# Squares built from the electrons' equations of motion: two C–C π bonds of pentalene

Pentalene (C₈H₆, SMILES C1=CC2=CC=CC2=C1, with its heavy atoms numbered from the left). Bond lengths in Å: C5–C6, C7–C8 1.35. We keep 4 electrons in 4 atom-centred combinations of RHF/6-31G orbitals, and freeze the other 50. They are 1 = p(C5), 2 = p(C6), 3 = p(C7), 4 = p(C8). Only the Coulomb integrals (pp|qq) are kept, and the mean field of the others is included in h.

H = Σ h_pq E_pq + ½ Σ (pq|rs) (E_pq E_rs − δ_qr E_ps), where E_pq = a†_p↑ a_q↑ + a†_p↓ a_q↓. It is defined by these rounded integrals, in units of 10 millihartree, with h_pq = h_qp and (pq|rs) = (qp|rs) = (rs|pq). Any others are zero.
h11 = −108, h22 = −119, h33 = −119, h44 = −97, h12 = −16, h13 = 3, h23 = −13, h24 = 1, h34 = −17
(11|11) = 60, (11|22) = 33, (11|33) = 22, (11|44) = 14, (22|22) = 61, (22|33) = 31, (22|44) = 19, (33|33) = 61, (33|44) = 33, (44|44) = 59

Proved bounds are rounded outwards, and the gaps between them come from the printed numbers. Means, estimates and other approximate numbers below are rounded one at a time, so a list of them can miss its exact total in the last digit, and one that shows as zero may just be small. The bounds and gains that are used to compare choices come from unrounded coefficients, so a proof with rounded ones can differ from them. Choices that are combined are tuned again together, so their gains do not simply add.

The aim is to bound the lowest energy E of 4 electrons from below, with one pair of squares for each spin orbital. Write a1 = a_1↑, s1↓ = 2 a†_1↓ a_1↓ − 1, z1 = E_11 − 1, T12 = E_12 + E_21 and |A|² = A†A. In these terms,
H = −291 − 9 z1 − 5.5 z2 − 2.5 z3 − 1.5 z4 − 16 T12 + 3 T13 − 13 T23 + T24 − 17 T34 + 30 z1² + 30.5 z2² + 30.5 z3² + 29.5 z4² + 33 z1 z2 + 22 z1 z3 + 14 z1 z4 + 31 z2 z3 + 19 z2 z4 + 33 z3 z4

## A trial state

For an upper bound use a Gutzwiller state ψ. Start from the determinant with these molecular orbitals, given as unnormalized combinations of orbitals 1 to 4:
two electrons in each of (−1, 2, 8, 10) and (10, 7, 1, −1)
Expand it in occupations of the original orbitals, and multiply each term by g_p for every doubly occupied p, with g = (0.5, 0.9, 0.9, 0.5).
Summing exactly over its determinants gives, after rounding,
⟨z⟩ ≈ (0.05, −0.02, 0.01, −0.04), with the variances (0.31, 0.34, 0.34, 0.31)
⟨T12⟩ ≈ 1.77, ⟨T13⟩ ≈ −0.09, ⟨T23⟩ ≈ 0.57, ⟨T24⟩ ≈ 0.09, ⟨T34⟩ ≈ 1.77
and E ≤ −338.93.

## The squares

The commutator [a_p, H] is a sum of hops h_pq a_q, plus a_p times the potential of the other electrons. Take an operator of that form, with adjustable coefficients:
B_p = (φ_p + Δ_p s_p↓) a_p + Σ f_pq a_q, with φ_p = v_p + Σ Λ_pq z_q, and both sums over q ≠ p.
If B_p were exactly [a_p, H − μN], and removing an electron from p and adding one to it each cost a sharp energy w, measured from the chemical potential μ, then w a_p + B_p and w a_p† − B_p† would both annihilate the ground state. Scaling w and B_p together only changes the weight of their squares, so our w needn't be that energy. So let G_p be (|w a_p + B_p|² + |w a_p† − B_p†|²)/4w, plus the same with the spins exchanged. Its terms with six fermion operators cancel, and expanding gives
G_p = w/2 + ½ Σ f_pq (1 − Λ_pq/2w) T_pq + Δ_p (2 z_p² − 1) + (1 + Δ_p/w) φ_p z_p + (Σ f_pq² + Δ_p² + φ_p²)/2w ≥ 0.
We allow an f_pq only where h_pq isn't zero. Then f_pq + f_qp ≈ 2 h_pq would pay for a whole hop, though it is usually best to pay for only part. Each Δ_p takes 2 Δ_p z_p² out of the repulsion, and the constant is least when w² ≈ Σ f_pq² + Δ_p² + v_p². Whatever hopping is left over can still be bounded by filling levels, and whatever repulsion is left over can be dropped, so long as it stays positive.

## Using only each orbital's own repulsion

Begin with every Λ = 0. For charges that add up to zero, the repulsion is at least about 11.49 Σ z², so equal Δ could be at most about 5.7. Tuning all the coefficients numerically, and keeping the best of five attempts after rounding, gives
w1 = 18.3, B1 = (−1.9 + 9.7 s1↓) a1 − 15.4 a2 + 1.4 a3
w2 = 16.5, B2 = (−0.2 + 3.3 s2↓) a2 − 13.9 a1 − 8.3 a3 − 0.4 a4
w3 = 29.8, B3 = (0.2 + 6.8 s3↓) a3 + 2.3 a1 − 14.9 a2 − 24.8 a4
w4 = 8.3, B4 = (0.9 + 4.6 s4↓) a4 − 0.2 a2 − 6.9 a3

Expanded and rounded, without the terms that round to zero, these give
G1 ≈ 8.7 − 2.9 z1 − 7.7 T12 + 0.7 T13 + 19.4 z1²
G2 ≈ 13.2 − 0.2 z2 − 7 T12 − 4.2 T23 − 0.2 T24 + 6.6 z2²
G3 ≈ 23 + 0.2 z3 + 1.2 T13 − 7.5 T23 − 12.4 T34 + 13.6 z3²
G4 ≈ 3.7 + 1.4 z4 − 0.1 T24 − 3.5 T34 + 9.2 z4²

What the unrounded G leave is
H − Σ G ≈ −339.6 − 6.1 z1 − 5.3 z2 − 2.7 z3 − 2.9 z4 − 1.4 T12 + 1.2 T13 − 1.4 T23 + 1.3 T24 − 1.2 T34 + 10.6 z1² + 23.9 z2² + 16.9 z3² + 20.3 z4² + 33 z1 z2 + 22 z1 z3 + 14 z1 z4 + 31 z2 z3 + 19 z2 z4 + 33 z3 z4
Exact elimination shows that its quadratic part W(z), before rounding, is nonnegative for charges that add up to zero, so we can drop the square W(z − m), with the tuned centre m = (0.11, 0.01, −0.08, −0.04), which has the same sum as z. With the unrounded coefficients, that leaves a constant of at least −320.15 and a matrix of terms in the E_pq whose eigenvalues, rounded down, are −7.1, −5.58, −5.58 and −1.37. Filling the lowest gives E ≥ −320.15 − 2·7.1 − 2·5.58 = −345.51.

The lower bound is at most 6.58 below the upper bound. Evaluating each nonnegative part in ψ shows where that slack lies.

| part | slack |
| --- | --- |
| G1 | 0.92 |
| G2 | 0.74 |
| G3 | 1.23 |
| G4 | 0.46 |
| the dropped square W(z − m) | 2.71 |
| the one-electron part, above its minimum | 0.51 |
| rounding of the total and of the rows above | 0.01 |

## Adding the other orbitals' charges

The Δ are limited by the patterns of charges on which W nearly vanishes, and it is smallest on about (0.7, −0.9, 1.0, −0.7). These squares make each charge fluctuate, but say nothing about how different charges are correlated, so the bound acts as if they fluctuated together in the cheapest way. A term Λ_pq lets G_p limit the covariance of z_p and z_q, so it should help most where the covariance that the bound assumes is furthest from that in ψ. The table has every pair. The last column is the gain from allowing that pair's two Λ (computed, allowing several squares for each orbital, and not proved).

| pair | covariance that the bound assumes | in ψ | gain |
| --- | --- | --- | --- |
| 1–2 | −0.30 | −0.28 | 0.89 |
| 1–3 | 0.30 | −0.01 | 1.27 |
| 1–4 | −0.23 | −0.02 | 0.98 |
| 2–3 | −0.39 | −0.04 | 1.26 |
| 2–4 | 0.30 | −0.01 | 1.30 |
| 3–4 | −0.29 | −0.28 | 1.09 |

A pair can help with others though not alone, so we start from all those in the table, and leave out each in turn, smallest gain first, if 90% of their combined gain remains. With several squares still allowed, all the pairs in the table would together gain about 2.48, and 1–3 and 2–3 alone give 2.25 of that. With nothing rounded and no margin left for rounding, the whole table would raise the bound from about −345.26 to −342.78 (computed, not proved). Tuning again as before, with just one G for each orbital, gives
w1 = 9.5, B1 = (−1.1 + 5.4 s1↓ − 1.3 z3) a1 − 7.7 a2 + 1.1 a3
w2 = 27.1, B2 = (−0.4 + 7.7 s2↓ + 1.3 z3) a2 − 22 a1 − 13.5 a3 − 0.6 a4
w3 = 36.6, B3 = (−1.4 + 12.5 s3↓ + 19 z1 + 20.4 z2) a3 + 2.9 a1 − 13.4 a2 − 30 a4
w4 = 1, B4 = (0.1 + 0.5 s4↓) a4 − 0.8 a3

Expanded and rounded, without the terms that round to zero, these give
G1 ≈ 4.1 − 1.7 z1 + 0.2 z3 − 3.9 T12 + 0.6 T13 + 10.8 z1² + 0.1 z3² − 2 z1 z3
G2 ≈ 19.2 − 0.5 z2 − 11 T12 − 6.6 T23 − 0.3 T24 + 15.4 z2² + 1.7 z2 z3
G3 ≈ 22.8 − 0.7 z1 − 0.8 z2 − 1.9 z3 + 1.1 T13 − 4.8 T23 − 15 T34 + 4.9 z1² + 5.7 z2² + 25 z3² + 10.6 z1 z2 + 25.5 z1 z3 + 27.4 z2 z3
G4 ≈ 0.5 + 0.2 z4 − 0.4 T34 + z4²

What the unrounded G leave is
H − Σ G ≈ −337.7 − 6.5 z1 − 4.2 z2 − 0.8 z3 − 1.7 z4 − 1.2 T12 + 1.3 T13 − 1.6 T23 + 1.3 T24 − 1.6 T34 + 14.3 z1² + 9.4 z2² + 5.4 z3² + 28.5 z4² + 22.4 z1 z2 − 1.5 z1 z3 + 14 z1 z4 + 2 z2 z3 + 19 z2 z4 + 33 z3 z4
Exact elimination shows that its quadratic part W(z), before rounding, is nonnegative for charges that add up to zero, so we can drop the square W(z − m), with the tuned centre m = (0.05, 0.04, 0, −0.09), which has the same sum as z. With the unrounded coefficients, that leaves a constant of at least −319.29 and a matrix of terms in the E_pq whose eigenvalues, rounded down, are −6.98, −5.49, −5.39 and −0.72. Filling the lowest gives E ≥ −319.29 − 2·6.98 − 2·5.49 = −344.23.

The lower bound is at most 5.30 below the upper bound. Evaluating each nonnegative part in ψ shows where that slack lies.

| part | slack |
| --- | --- |
| G1 | 0.63 |
| G2 | 1.09 |
| G3 | 0.79 |
| G4 | 0.05 |
| the dropped square W(z − m) | 2.15 |
| the one-electron part, above its minimum | 0.59 |

## Result

So −344.23 ≤ E ≤ −338.93 is proved for this Hamiltonian. The window is 5.30 wide (about 53 millihartree). Diagonalizing in floating point gives E ≈ −339.06, which isn't part of the proof.

# The same method for H₆⁻ on a triangular lattice with spacing 0.80 Å

H₆⁻, on the sites (0,2), (0,3), (1,2), (1,3), (2,1), (3,0) of a triangular lattice (axes at 60°) with spacing 0.80 Å. We keep all 7 electrons, in 6 atom-centred combinations of ROHF/STO-6G orbitals of the doublet. They are 1 = s(H1), 2 = s(H2), 3 = s(H3), 4 = s(H4), 5 = s(H5), 6 = s(H6). Only the Coulomb integrals (pp|qq) are kept, and the mean field of the others is included in h. Off-diagonal elements of h that are smaller than 20 millihartree are dropped.

H = Σ h_pq E_pq + ½ Σ (pq|rs) (E_pq E_rs − δ_qr E_ps), where E_pq = a†_p↑ a_q↑ + a†_p↓ a_q↓. It is defined by these rounded integrals, in units of 10 millihartree, with h_pq = h_qp and (pq|rs) = (qp|rs) = (rs|pq). Any others are zero.
h11 = −228, h22 = −237, h33 = −277, h44 = −228, h55 = −237, h66 = −186, h12 = −34, h13 = −36, h14 = 16, h23 = −25, h24 = −34, h25 = 12, h26 = −4, h34 = −36, h35 = −49, h36 = 11, h56 = −43
(11|11) = 90, (11|22) = 50, (11|33) = 53, (11|44) = 32, (11|55) = 35, (11|66) = 23, (22|22) = 95, (22|33) = 52, (22|44) = 50, (22|55) = 30, (22|66) = 20, (33|33) = 110, (33|44) = 53, (33|55) = 59, (33|66) = 31, (44|44) = 90, (44|55) = 35, (44|66) = 23, (55|55) = 98, (55|66) = 52, (66|66) = 86

The aim is to bound the lowest energy E of 7 electrons from below, with one pair of squares for each spin orbital. Write a1 = a_1↑, s1↓ = 2 a†_1↓ a_1↓ − 1, z1 = E_11 − 1, T12 = E_12 + E_21 and |A|² = A†A. In these terms,
H = −795 + 10 z1 + 12.5 z2 + 26 z3 + 10 z4 + 23 z5 + 6 z6 − 34 T12 − 36 T13 + 16 T14 − 25 T23 − 34 T24 + 12 T25 − 4 T26 − 36 T34 − 49 T35 + 11 T36 − 43 T56 + 45 z1² + 47.5 z2² + 55 z3² + 45 z4² + 49 z5² + 43 z6² + 50 z1 z2 + 53 z1 z3 + 32 z1 z4 + 35 z1 z5 + 23 z1 z6 + 52 z2 z3 + 50 z2 z4 + 30 z2 z5 + 20 z2 z6 + 53 z3 z4 + 59 z3 z5 + 31 z3 z6 + 35 z4 z5 + 23 z4 z6 + 52 z5 z6

## A trial state

For an upper bound use a Gutzwiller state ψ. Start from the determinant with these molecular orbitals, given as unnormalized combinations of orbitals 1 to 6:
two electrons in each of (0, −7, 16, 0, 41, 50), (50, 24, 20, −10, 3, −5) and (−10, 24, 20, 50, 3, −5)
one up electron in (5, 45, −46, 5, −35, 50)
Expand it in occupations of the original orbitals, and multiply each term by g_p for every doubly occupied p, with g = (0.75, 0.8, 0.85, 0.75, 0.95, 0.7).
Summing exactly over its determinants gives, after rounding,
⟨z⟩ ≈ (0.39, −0.02, −0.12, 0.39, 0.06, 0.30), with the variances (0.36, 0.40, 0.42, 0.36, 0.46, 0.32)
⟨T12⟩ ≈ 1.08, ⟨T13⟩ ≈ 0.80, ⟨T14⟩ ≈ −1.19, ⟨T23⟩ ≈ 0.53, ⟨T24⟩ ≈ 1.08, ⟨T25⟩ ≈ −0.54, ⟨T26⟩ ≈ −0.01, ⟨T34⟩ ≈ 0.80, ⟨T35⟩ ≈ 1.14, ⟨T36⟩ ≈ −0.19, ⟨T56⟩ ≈ 1.39
and E ≤ −993.79.

## Using only each orbital's own repulsion

Begin with every Λ = 0. For charges that add up to zero, the repulsion is at least about 15.4 Σ z², so equal Δ could be at most about 7.7. Tuning all the coefficients numerically, and keeping the best of five attempts after rounding, gives
w1 = 29.8, B1 = (−12.9 + 11.9 s1↓) a1 − 15.8 a2 − 12.5 a3 + 16.4 a4
w2 = 7, B2 = (−0.2 + 3.8 s2↓) a2 − 3.7 a1 − 1.7 a3 − 3.7 a4 + 2.1 a5 − 0.5 a6
w3 = 10.4, B3 = (1.2 + 4.9 s3↓) a3 − 4.4 a1 − 2.6 a2 − 4.4 a4 − 6 a5 + 1.4 a6
w4 = 29.8, B4 = (−12.9 + 11.9 s4↓) a4 + 16.4 a1 − 15.8 a2 − 12.5 a3
w5 = 31.1, B5 = (−3.2 + 10.3 s5↓) a5 + 9.1 a2 − 18 a3 − 21.2 a6
w6 = 6.3, B6 = (−3.8 + 4.2 s6↓) a6 − 0.4 a2 + 0.9 a3 − 4.3 a5

Expanded and rounded, without the terms that round to zero, these give
G1 ≈ 19.5 − 18.1 z1 − 7.9 T12 − 6.3 T13 + 8.2 T14 + 23.8 z1²
G2 ≈ 3.2 − 0.3 z2 − 1.9 T12 − 0.9 T23 − 1.9 T24 + 1.1 T25 − 0.3 T26 + 7.6 z2²
G3 ≈ 5.5 + 1.8 z3 − 2.2 T13 − 1.3 T23 − 2.2 T34 − 3 T35 + 0.7 T36 + 9.8 z3²
G4 ≈ 19.5 − 18.1 z4 + 8.2 T14 − 7.9 T24 − 6.3 T34 + 23.8 z4²
G5 ≈ 20.9 − 4.3 z5 + 4.6 T25 − 9 T35 − 10.6 T56 + 20.6 z5²
G6 ≈ 3 − 6.3 z6 − 0.2 T26 + 0.5 T36 − 2.2 T56 + 8.4 z6²

What the unrounded G leave is
H − Σ G ≈ −866.7 + 28.1 z1 + 12.8 z2 + 24.2 z3 + 28.1 z4 + 27.3 z5 + 12.3 z6 − 24.3 T12 − 27.6 T13 − 0.4 T14 − 22.9 T23 − 24.3 T24 + 6.4 T25 − 3.6 T26 − 27.6 T34 − 37 T35 + 9.9 T36 − 30.3 T56 + 21.2 z1² + 39.9 z2² + 45.2 z3² + 21.2 z4² + 28.4 z5² + 34.6 z6² + 50 z1 z2 + 53 z1 z3 + 32 z1 z4 + 35 z1 z5 + 23 z1 z6 + 52 z2 z3 + 50 z2 z4 + 30 z2 z5 + 20 z2 z6 + 53 z3 z4 + 59 z3 z5 + 31 z3 z6 + 35 z4 z5 + 23 z4 z6 + 52 z5 z6
Exact elimination shows that its quadratic part W(z), before rounding, is nonnegative for charges that add up to zero, so we can drop the square W(z − m), with the tuned centre m = (0.31, 0.02, −0.08, 0.31, 0.08, 0.36), which has the same sum as z. With the unrounded coefficients, that leaves a constant of at least −1241.22 and a matrix of terms in the E_pq whose eigenvalues, rounded down, are −9.77, 27.96, 59.32, 59.35, 92.65 and 127.68. Filling the lowest gives E ≥ −1241.22 − 2·9.77 + 2·27.96 + 2·59.32 + 59.35 = −1026.85.

The lower bound is at most 33.06 below the upper bound.

| part | slack |
| --- | --- |
| G1 | 1.42 |
| G2 | 1.30 |
| G3 | 1.81 |
| G4 | 1.42 |
| G5 | 2.81 |
| G6 | 1.55 |
| the dropped square W(z − m) | 19.97 |
| the one-electron part, above its minimum | 2.77 |
| rounding of the total and of the rows above | 0.01 |

## Adding the other orbitals' charges

The Δ are limited by the patterns of charges on which W nearly vanishes, and it is smallest on about (1.0, −1.0, −0.6, 1.0, −0.2, −0.2). The table has the ten pairs with the largest (pp|qq) + |h_pq|, and we try no others. The last column is the gain from allowing that pair's two Λ (computed, allowing several squares for each orbital, and not proved).

| pair | covariance that the bound assumes | in ψ | gain |
| --- | --- | --- | --- |
| 1–2 | −0.25 | −0.13 | 1.79 |
| 1–3 | −0.21 | −0.07 | 0.73 |
| 1–4 | 0.27 | −0.15 | 3.71 |
| 2–3 | 0.18 | −0.06 | 1.19 |
| 2–4 | −0.25 | −0.13 | 1.79 |
| 2–5 | 0.01 | −0.05 | 0.02 |
| 3–4 | −0.21 | −0.07 | 0.73 |
| 3–5 | −0.20 | −0.17 | 0.33 |
| 3–6 | 0.18 | −0.04 | 1.93 |
| 5–6 | −0.20 | −0.23 | 0.35 |

A pair can help with others though not alone, so we start from all those in the table, and leave out each in turn, smallest gain first, if 90% of their combined gain remains. With several squares still allowed, all the pairs in the table would together gain about 9.09, and 1–2, 1–3, 2–3, 2–4, 3–4 and 3–6 alone give 8.65 of that. Tuning again as before, with just one G for each orbital, gives
w1 = 34.1, B1 = (−15.3 + 14.4 s1↓ + 1.5 z2 − 0.9 z3) a1 − 17.6 a2 − 14.6 a3 + 18.2 a4
w2 = 34.3, B2 = (−15.3 + 22.9 s2↓ + 23.2 z1 + 9.6 z3 + 23.2 z4) a2 − 12.1 a1 − 6.6 a3 − 12.1 a4 + 9.4 a5 − 2.6 a6
w3 = 23, B3 = (1.6 + 11.8 s3↓ + 7.9 z1 + 3.6 z2 + 7.9 z4 − 10 z6) a3 − 8.1 a1 − 4.8 a2 − 8.1 a4 − 13.5 a5 + 3.9 a6
w4 = 34.1, B4 = (−15.3 + 14.4 s4↓ + 1.5 z2 − 0.9 z3) a4 + 18.2 a1 − 17.6 a2 − 14.6 a3
w5 = 29.1, B5 = (−2.2 + 9.5 s5↓) a5 + 8 a2 − 17 a3 − 20 a6
w6 = 14.2, B6 = (−8.9 + 9.2 s6↓ − 2.9 z3) a6 − 1.1 a2 + 2.2 a3 − 9.8 a5

Expanded and rounded, without the terms that round to zero, these give
G1 ≈ 21.6 − 21.8 z1 − 0.7 z2 + 0.4 z3 − 8.6 T12 − 7.4 T13 + 9.1 T14 + 28.8 z1² + 2.1 z1 z2 − 1.3 z1 z3
G2 ≈ 11.6 − 10.3 z1 − 25.5 z2 − 4.3 z3 − 10.3 z4 − 4 T12 − 2.8 T23 − 4 T24 + 4.7 T25 − 1.3 T26 + 7.8 z1² + 45.8 z2² + 1.3 z3² + 7.8 z4² + 38.7 z1 z2 + 6.5 z1 z3 + 15.7 z1 z4 + 16 z2 z3 + 38.7 z2 z4 + 6.5 z3 z4
G3 ≈ 10.4 + 0.5 z1 + 0.3 z2 + 2.4 z3 + 0.5 z4 − 0.7 z6 − 3.4 T13 − 2.2 T23 − 3.4 T34 − 6.8 T35 + 2.4 T36 + 1.4 z1² + 0.3 z2² + 23.6 z3² + 1.4 z4² + 2.2 z6² + 1.2 z1 z2 + 12 z1 z3 + 2.7 z1 z4 − 3.4 z1 z6 + 5.4 z2 z3 + 1.2 z2 z4 − 1.6 z2 z6 + 12 z3 z4 − 15.1 z3 z6 − 3.4 z4 z6
G4 ≈ 21.6 − 0.7 z2 + 0.4 z3 − 21.8 z4 + 9.1 T14 − 8.6 T24 − 7.4 T34 + 28.8 z4² + 2.1 z2 z4 − 1.3 z3 z4
G5 ≈ 19.6 − 2.9 z5 + 4 T25 − 8.5 T35 − 10 T56 + 19 z5²
G6 ≈ 7.3 + 1.8 z3 − 14.7 z6 − 0.6 T26 + 1.2 T36 − 4.9 T56 + 0.3 z3² + 18.4 z6² − 4.8 z3 z6

What the unrounded G leave is
H − Σ G ≈ −887.2 + 41.6 z1 + 39.1 z2 + 25.2 z3 + 41.6 z4 + 25.9 z5 + 21.4 z6 − 21.4 T12 − 25.2 T13 − 2.2 T14 − 19.9 T23 − 21.4 T24 + 3.3 T25 − 2.2 T26 − 25.2 T34 − 33.8 T35 + 7.4 T36 − 28.1 T56 + 7 z1² + 1.4 z2² + 29.7 z3² + 7 z4² + 30 z5² + 22.4 z6² + 7.9 z1 z2 + 35.8 z1 z3 + 13.6 z1 z4 + 35 z1 z5 + 26.4 z1 z6 + 30.6 z2 z3 + 7.9 z2 z4 + 30 z2 z5 + 21.6 z2 z6 + 35.8 z3 z4 + 59 z3 z5 + 50.9 z3 z6 + 35 z4 z5 + 26.4 z4 z6 + 52 z5 z6
Exact elimination shows that its quadratic part W(z), before rounding, is nonnegative for charges that add up to zero, so we can drop the square W(z − m), with the tuned centre m = (0.29, 0.05, −0.07, 0.29, 0.06, 0.38), which has the same sum as z. With the unrounded coefficients, that leaves a constant of at least −1257.31 and a matrix of terms in the E_pq whose eigenvalues, rounded down, are −3.79, 30.6, 61.78, 61.79, 87.42 and 120.66. Filling the lowest gives E ≥ −1257.31 − 2·3.79 + 2·30.6 + 2·61.78 + 61.79 = −1018.34.

The lower bound is at most 24.55 below the upper bound.

| part | slack |
| --- | --- |
| G1 | 1.81 |
| G2 | 6.08 |
| G3 | 5.24 |
| G4 | 1.81 |
| G5 | 2.58 |
| G6 | 3.74 |
| the dropped square W(z − m) | 0.84 |
| the one-electron part, above its minimum | 2.44 |
| rounding of the total and of the rows above | 0.01 |

## Result

So −1018.34 ≤ E ≤ −993.79 is proved for this Hamiltonian. The window is 24.55 wide (about 246 millihartree). Diagonalizing in floating point gives E ≈ −994.70, which isn't part of the proof.

# The same method for H₆⁻ on a triangular lattice with spacing 1.45 Å

H₆⁻, on the sites (0,2), (0,3), (1,2), (1,3), (2,1), (3,0) of a triangular lattice (axes at 60°) with spacing 1.45 Å. We keep all 7 electrons, in 6 atom-centred combinations of ROHF/STO-6G orbitals of the doublet. They are 1 = s(H1), 2 = s(H2), 3 = s(H3), 4 = s(H4), 5 = s(H5), 6 = s(H6). Only the Coulomb integrals (pp|qq) are kept, and the mean field of the others is included in h.

H = Σ h_pq E_pq + ½ Σ (pq|rs) (E_pq E_rs − δ_qr E_ps), where E_pq = a†_p↑ a_q↑ + a†_p↓ a_q↓. It is defined by these rounded integrals, in units of 10 millihartree, with h_pq = h_qp and (pq|rs) = (qp|rs) = (rs|pq). Any others are zero.
h11 = −170, h22 = −179, h33 = −202, h44 = −170, h55 = −175, h66 = −139, h12 = −13, h13 = −13, h14 = 4, h23 = −10, h24 = −13, h25 = 2, h34 = −13, h35 = −15, h36 = 2, h56 = −14
(11|11) = 81, (11|22) = 34, (11|33) = 35, (11|44) = 20, (11|55) = 21, (11|66) = 14, (22|22) = 83, (22|33) = 34, (22|44) = 34, (22|55) = 18, (22|66) = 12, (33|33) = 85, (33|44) = 35, (33|55) = 36, (33|66) = 18, (44|44) = 81, (44|55) = 21, (44|66) = 14, (55|55) = 82, (55|66) = 35, (66|66) = 80

The aim is to bound the lowest energy E of 7 electrons from below, with one pair of squares for each spin orbital. Write a1 = a_1↑, s1↓ = 2 a†_1↓ a_1↓ − 1, z1 = E_11 − 1, T12 = E_12 + E_21 and |A|² = A†A. In these terms,
H = −654 − 5.5 z1 − 5.5 z2 − 1.5 z3 − 5.5 z4 − 3 z5 − 6 z6 − 13 T12 − 13 T13 + 4 T14 − 10 T23 − 13 T24 + 2 T25 − 13 T34 − 15 T35 + 2 T36 − 14 T56 + 40.5 z1² + 41.5 z2² + 42.5 z3² + 40.5 z4² + 41 z5² + 40 z6² + 34 z1 z2 + 35 z1 z3 + 20 z1 z4 + 21 z1 z5 + 14 z1 z6 + 34 z2 z3 + 34 z2 z4 + 18 z2 z5 + 12 z2 z6 + 35 z3 z4 + 36 z3 z5 + 18 z3 z6 + 21 z4 z5 + 14 z4 z6 + 35 z5 z6

## A trial state

For an upper bound use a Gutzwiller state ψ. Start from the determinant with these molecular orbitals, given as unnormalized combinations of orbitals 1 to 6:
two electrons in each of (3, −2, 16, 3, 35, 50), (50, 23, 17, −9, 2, −6) and (−9, 23, 17, 50, 2, −6)
one up electron in (−4, −46, 50, −4, 39, −45)
Expand it in occupations of the original orbitals, and multiply each term by g_p for every doubly occupied p, with g = (0.45, 0.55, 0.65, 0.45, 0.7, 0.3).
Summing exactly over its determinants gives, after rounding,
⟨z⟩ ≈ (0.35, 0.08, −0.03, 0.35, 0.13, 0.12), with the variances (0.29, 0.30, 0.34, 0.29, 0.32, 0.19)
⟨T12⟩ ≈ 0.97, ⟨T13⟩ ≈ 0.71, ⟨T14⟩ ≈ −1.12, ⟨T23⟩ ≈ 0.49, ⟨T24⟩ ≈ 0.97, ⟨T25⟩ ≈ −0.50, ⟨T34⟩ ≈ 0.71, ⟨T35⟩ ≈ 1.08, ⟨T36⟩ ≈ −0.19, ⟨T56⟩ ≈ 1.19
and E ≤ −683.13.

## Using only each orbital's own repulsion

Begin with every Λ = 0. For charges that add up to zero, the repulsion is at least about 18.5 Σ z², so equal Δ could be at most about 9.3. Tuning all the coefficients numerically, and keeping the best of five attempts after rounding, gives
w1 = 19, B1 = (−7.3 + 12.1 s1↓) a1 − 9.1 a2 − 8 a3 + 7.5 a4
w2 = 12.2, B2 = (−2.2 + 8.1 s2↓) a2 − 5.8 a1 − 2.8 a3 − 5.8 a4 + 2.3 a5
w3 = 13.4, B3 = (0.4 + 6.5 s3↓) a3 − 5.6 a1 − 3.1 a2 − 5.6 a4 − 7.7 a5 + 2.1 a6
w4 = 19, B4 = (−7.3 + 12.1 s4↓) a4 + 7.5 a1 − 9.1 a2 − 8 a3
w5 = 27.2, B5 = (−5.6 + 11.8 s5↓) a5 + 5 a2 − 15.7 a3 − 17.7 a6
w6 = 9.4, B6 = (−4.9 + 6.7 s6↓) a6 + 1.5 a3 − 6.2 a5

Expanded and rounded, without the terms that round to zero, these give
G1 ≈ 8 − 11.9 z1 − 4.6 T12 − 4 T13 + 3.8 T14 + 24.2 z1²
G2 ≈ 4.2 − 3.7 z2 − 2.9 T12 − 1.4 T23 − 2.9 T24 + 1.2 T25 + 16.2 z2²
G3 ≈ 6.9 + 0.6 z3 − 2.8 T13 − 1.6 T23 − 2.8 T34 − 3.9 T35 + 1.1 T36 + 13 z3²
G4 ≈ 8 − 11.9 z4 + 3.8 T14 − 4.6 T24 − 4 T34 + 24.2 z4²
G5 ≈ 15.7 − 8 z5 + 2.5 T25 − 7.9 T35 − 8.9 T56 + 23.6 z5²
G6 ≈ 3.8 − 8.4 z6 + 0.8 T36 − 3.1 T56 + 13.4 z6²

What the unrounded G leave is
H − Σ G ≈ −700.6 + 6.4 z1 − 1.8 z2 − 2.1 z3 + 6.4 z4 + 5 z5 + 2.4 z6 − 5.6 T12 − 6.2 T13 − 3.5 T14 − 7.1 T23 − 5.6 T24 − 1.7 T25 − 6.2 T34 − 3.3 T35 + 0.2 T36 − 2.1 T56 + 16.3 z1² + 25.3 z2² + 29.5 z3² + 16.3 z4² + 17.4 z5² + 26.6 z6² + 34 z1 z2 + 35 z1 z3 + 20 z1 z4 + 21 z1 z5 + 14 z1 z6 + 34 z2 z3 + 34 z2 z4 + 18 z2 z5 + 12 z2 z6 + 35 z3 z4 + 36 z3 z5 + 18 z3 z6 + 21 z4 z5 + 14 z4 z6 + 35 z5 z6
Exact elimination shows that its quadratic part W(z), before rounding, is nonnegative for charges that add up to zero, so we can drop the square W(z − m), with the tuned centre m = (0.25, 0.09, −0.03, 0.25, 0.15, 0.29), which has the same sum as z. With the unrounded coefficients, that leaves a constant of at least −884.86 and a matrix of terms in the E_pq whose eigenvalues, rounded down, are 9.65, 28.73, 32.16, 32.31, 32.36 and 36.64. Filling the lowest gives E ≥ −884.86 + 2·9.65 + 2·28.73 + 2·32.16 + 32.31 = −711.47.

The lower bound is at most 28.34 below the upper bound.

| part | slack |
| --- | --- |
| G1 | 2.35 |
| G2 | 2.02 |
| G3 | 2.13 |
| G4 | 2.35 |
| G5 | 2.25 |
| G6 | 1.66 |
| the dropped square W(z − m) | 12.27 |
| the one-electron part, above its minimum | 3.31 |

## Adding the other orbitals' charges

The Δ are limited by the patterns of charges on which W nearly vanishes, and it is smallest on about (−1.0, 1.0, 0.9, −1.0, −0.3, 0.4). The table has the ten pairs with the largest (pp|qq) + |h_pq|, and we try no others. The last column is the gain from allowing that pair's two Λ (computed, allowing several squares for each orbital, and not proved).

| pair | covariance that the bound assumes | in ψ | gain |
| --- | --- | --- | --- |
| 1–2 | −0.17 | −0.10 | 1.02 |
| 1–3 | −0.19 | −0.06 | 0.64 |
| 1–4 | 0.17 | −0.12 | 2.19 |
| 1–5 | 0.13 | −0.01 | 0.28 |
| 2–3 | 0.18 | −0.05 | 0.82 |
| 2–4 | −0.17 | −0.10 | 1.02 |
| 3–4 | −0.19 | −0.06 | 0.64 |
| 3–5 | −0.24 | −0.13 | 0.81 |
| 4–5 | 0.13 | −0.01 | 0.28 |
| 5–6 | −0.18 | −0.12 | 0.78 |

A pair can help with others though not alone, so we start from all those in the table, and leave out each in turn, smallest gain first, if 90% of their combined gain remains. With several squares still allowed, all the pairs in the table would together gain about 5.17, and 1–4, 3–5 and 5–6 alone give 4.76 of that. Tuning again as before, with just one G for each orbital, gives
w1 = 16.9, B1 = (−5.6 + 11.4 s1↓ − 4.2 z4) a1 − 8 a2 − 6.9 a3 + 6.4 a4
w2 = 17, B2 = (−3.3 + 11.7 s2↓) a2 − 8 a1 − 3.8 a3 − 8 a4 + 2.4 a5
w3 = 21.8, B3 = (0.2 + 11.9 s3↓ + 3 z5) a3 − 9 a1 − 4.8 a2 − 9 a4 − 11.6 a5 + 2.1 a6
w4 = 16.9, B4 = (−5.6 + 11.4 s4↓ − 4.2 z1) a4 + 6.4 a1 − 8 a2 − 6.9 a3
w5 = 30.4, B5 = (−10.6 + 17 s5↓ + 5.4 z3 + 13.3 z6) a5 + 4.2 a2 − 15.8 a3 − 15.2 a6
w6 = 25.6, B6 = (−14.3 + 19.6 s6↓ + 6.1 z5) a6 + 2.4 a3 − 14.5 a5

Expanded and rounded, without the terms that round to zero, these give
G1 ≈ 6.3 − 9.4 z1 + 1.4 z4 − 4 T12 − 3.5 T13 + 3.6 T14 + 22.8 z1² + 0.5 z4² − 7 z1 z4
G2 ≈ 5.5 − 5.6 z2 − 4 T12 − 1.9 T23 − 4 T24 + 1.2 T25 + 23.4 z2²
G3 ≈ 9.7 + 0.3 z3 − 4.5 T13 − 2.4 T23 − 4.5 T34 − 5.4 T35 + 1.1 T36 + 23.8 z3² + 0.2 z5² + 4.6 z3 z5
G4 ≈ 6.3 + 1.4 z1 − 9.4 z4 + 3.6 T14 − 4 T24 − 3.5 T34 + 0.5 z1² + 22.8 z4² − 7 z1 z4
G5 ≈ 13 − 1.9 z3 − 16.5 z5 − 4.6 z6 + 2.1 T25 − 7.2 T35 − 5.9 T56 + 0.5 z3² + 34 z5² + 2.9 z6² + 8.4 z3 z5 + 2.4 z3 z6 + 20.7 z5 z6
G6 ≈ 8.9 − 3.4 z5 − 25.2 z6 + 1.2 T36 − 6.4 T56 + 0.7 z5² + 39.2 z6² + 10.8 z5 z6

What the unrounded G leave is
H − Σ G ≈ −703.8 + 2.5 z1 + 0.1 z2 + 0.1 z3 + 2.5 z4 + 16.9 z5 + 23.9 z6 − 5 T12 − 5.1 T13 − 3.2 T14 − 5.7 T23 − 5 T24 − 1.3 T25 − 5.1 T34 − 2.4 T35 − 0.3 T36 − 1.7 T56 + 17.2 z1² + 18.1 z2² + 18.2 z3² + 17.2 z4² + 6.1 z5² − 2.1 z6² + 34 z1 z2 + 35 z1 z3 + 34.1 z1 z4 + 21 z1 z5 + 14 z1 z6 + 34 z2 z3 + 34 z2 z4 + 18 z2 z5 + 12 z2 z6 + 35 z3 z4 + 22.9 z3 z5 + 15.6 z3 z6 + 21 z4 z5 + 14 z4 z6 + 3.5 z5 z6
Exact elimination shows that its quadratic part W(z), before rounding, is nonnegative for charges that add up to zero, so we can drop the square W(z − m), with the tuned centre m = (0.26, 0.08, 0, 0.26, 0.12, 0.28), which has the same sum as z. With the unrounded coefficients, that leaves a constant of at least −889.99 and a matrix of terms in the E_pq whose eigenvalues, rounded down, are 13.25, 29.57, 32.62, 32.63, 32.64 and 35.49. Filling the lowest gives E ≥ −889.99 + 2·13.25 + 2·29.57 + 2·32.62 + 32.63 = −706.48.

The lower bound is at most 23.35 below the upper bound.

| part | slack |
| --- | --- |
| G1 | 2.77 |
| G2 | 3.01 |
| G3 | 3.52 |
| G4 | 2.77 |
| G5 | 3.12 |
| G6 | 4.51 |
| the dropped square W(z − m) | 1.11 |
| the one-electron part, above its minimum | 2.52 |
| rounding of the total and of the rows above | 0.02 |

## Result

So −706.48 ≤ E ≤ −683.13 is proved for this Hamiltonian. The window is 23.35 wide (about 234 millihartree). Diagonalizing in floating point gives E ≈ −684.81, which isn't part of the proof.